Barta and Temple with polynomials for a quadratic-plus-quartic potential in a disc

(a) A particle in the unit disc, with ψ = 0 on the boundary, has H = −∇² + V with V = 20r² + 2r⁴ (ħ²/2m = 1). E₀ is its lowest energy with angular momentum ℓ = 1. Enclose E₀.
(b) As in (a), with V = 20r² + 20r⁴.

Bounds are rounded outwards (lower ones down, upper ones up), the second level without V is rounded down, and energy variances are rounded up. Gaps and percentages come from the rounded numbers as printed.

(a) Writing ψ = re^(iθ)f(r) makes f a radial function in 4 dimensions, with ∇²f = f″ + 3f′/r and weight r³.

If f > 0 inside, Barta's inequality gives E₀ ≥ inf U, where U = Hf/f.

For f = (1 − r²)(1 − r²/2) = 1 − 3r²/2 + r⁴/2, Hf = 12 + 8r² − 28r⁴ + 7r⁶ + r⁸, and
  (2 − r²)(U − 12) = 52r² − 16r⁴ − 2r⁶ = r²(1 − r²)(18 + 2r²) + 34r² ≥ 0
so E₀ ≥ 12.

For f = (1 − r²)(1 − 7r²/5 + 4r⁴/5) = 1 − 12r²/5 + 11r⁴/5 − 4r⁶/5, Hf = 96/5 − 164r²/5 − 38r⁴/5 + 196r⁶/5 − 58r⁸/5 − 8r¹⁰/5, and
  (1 − r)(1 + r)(5 − 7r² + 4r⁴)(U − 115/6) = 1/6 + 66r² − 1493r⁴/6 + 818r⁶/3 − 58r⁸ − 8r¹⁰ = r²(r² − 1/2)²[(1 − r²)(74 + 8r²) + 4655/72] + (5041/72)r²(r² − 95/142)² + 1/6 ≥ 0
so E₀ ≥ 115/6 > 19.166.

Without V the second level of this sector is j² > 49, with j the second zero of the Bessel function of order 1. As
  V = 20r² + 2r⁴ ≥ 0
H's second level is E₁ ≥ 49 = ρ. If E₁ ≥ ρ, then (H − E₀)(H − ρ) ≥ 0, so a state of mean energy η < ρ and variance σ² gives Temple's bounds η − σ²/(ρ − η) ≤ E₀ ≤ η.

For f = 1 − 9r²/4 + 7r⁴/4 − r⁶/2, (H − 21)f = −3 + 101r²/4 − 223r⁴/4 + 41r⁶ − 13r⁸/2 − r¹⁰. Averaging over the normalized measure, ⟨rⁿ⟩ = 4/(n + 4). Then
  ‖f‖² = ⟨1 − 9r²/2 + 137r⁴/16 − 71r⁶/8 + 85r⁸/16 − 7r¹⁰/4 + r¹²/4⟩ = 1 − 3 + 137/32 − 71/20 + 85/48 − 1/2 + 1/16 = 31/480
  (f, (H − 21)f) = ⟨−3 + 32r² − 1885r⁴/16 + 1697r⁶/8 − 3343r⁸/16 + 453r¹⁰/4 − 237r¹²/8 + 3r¹⁴/2 + r¹⁶/2⟩ = −3 + 64/3 − 1885/32 + 1697/20 − 3343/48 + 453/14 − 237/32 + 1/3 + 1/10 = 13/840
  ‖(H − 21)f‖² = ⟨9 − 303r²/2 + 15553r⁴/16 − 24491r⁶/8 + 83481r⁸/16 − 19575r¹⁰/4 + 9421r¹²/4 − 843r¹⁴/2 − 159r¹⁶/4 + 13r¹⁸ + r²⁰⟩ = 9 − 101 + 15553/32 − 24491/20 + 27827/16 − 19575/14 + 9421/16 − 281/3 − 159/20 + 26/11 + 1/6 = 445/2464
so η = 21 + (13/840)/(31/480) = 4609/217 and σ² = (445/2464)/(31/480) − (52/217)² < 2.74. Thus E₀ ≥ 4609/217 − 2.74/(49 − 4609/217) > 21.140.

So 21.140 ≤ E₀ ≤ 21.240, a gap of 0.66% of the kinetic energy (15.1). Numerically (uncertified) E₀ ≈ 21.2109. On the same scale the lower bounds 12.000, 19.166 and 21.140 miss it by 61%, 14% and 0.47%, and the upper by 0.19%.

(b) For f = (1 − r²)(1 − 8r²/5 + r⁴) = 1 − 13r²/5 + 13r⁴/5 − r⁶, Hf = 104/5 − 212r²/5 + 16r⁴ + 32r⁸ − 20r¹⁰, and
  (1 − r)(1 + r)(5 − 8r² + 5r⁴)(U − 104/5) = 292r²/5 − 952r⁴/5 + 104r⁶ + 160r⁸ − 100r¹⁰ = r²(r² − 1/2)²[(1 − r²)(40 + 100r²) + 117] + 32r²(r² − 121/160)² + 679r²/800 ≥ 0
so E₀ ≥ 104/5 = 20.8.

As
  V = 20r² + 20r⁴ ≥ 0
H's second level is E₁ ≥ 49 = ρ.

For f = 1 − 7r²/4 + 3r⁴/4, (H − 24)f = −10 + 44r² − 33r⁴ − 20r⁶ + 15r⁸. Averaging over the normalized measure, ⟨rⁿ⟩ = 4/(n + 4). Then
  ‖f‖² = ⟨1 − 7r²/2 + 73r⁴/16 − 21r⁶/8 + 9r⁸/16⟩ = 1 − 7/3 + 73/32 − 21/20 + 3/16 = 41/480
  (f, (H − 24)f) = ⟨−10 + 123r²/2 − 235r⁴/2 + 283r⁶/4 + 101r⁸/4 − 165r¹⁰/4 + 45r¹²/4⟩ = −10 + 41 − 235/4 + 283/10 + 101/12 − 165/14 + 45/16 = −11/1680
  ‖(H − 24)f‖² = ⟨100 − 880r² + 2596r⁴ − 2504r⁶ − 971r⁸ + 2640r¹⁰ − 590r¹² − 600r¹⁴ + 225r¹⁶⟩ = 100 − 1760/3 + 1298 − 5008/5 − 971/3 + 5280/7 − 295/2 − 400/3 + 45 = 949/210
so η = 24 + (−11/1680)/(41/480) = 6866/287 and σ² = (949/210)/(41/480) − (22/287)² < 53. Thus E₀ ≥ 6866/287 − 53/(49 − 6866/287) > 21.80.

So 21.80 ≤ E₀ ≤ 23.93, a gap of 14% of the kinetic energy (15.6). Numerically (uncertified) E₀ ≈ 23.197. On the same scale the lower bounds 20.80 and 21.80 miss it by 15% and 9.0%, and the upper by 4.7%.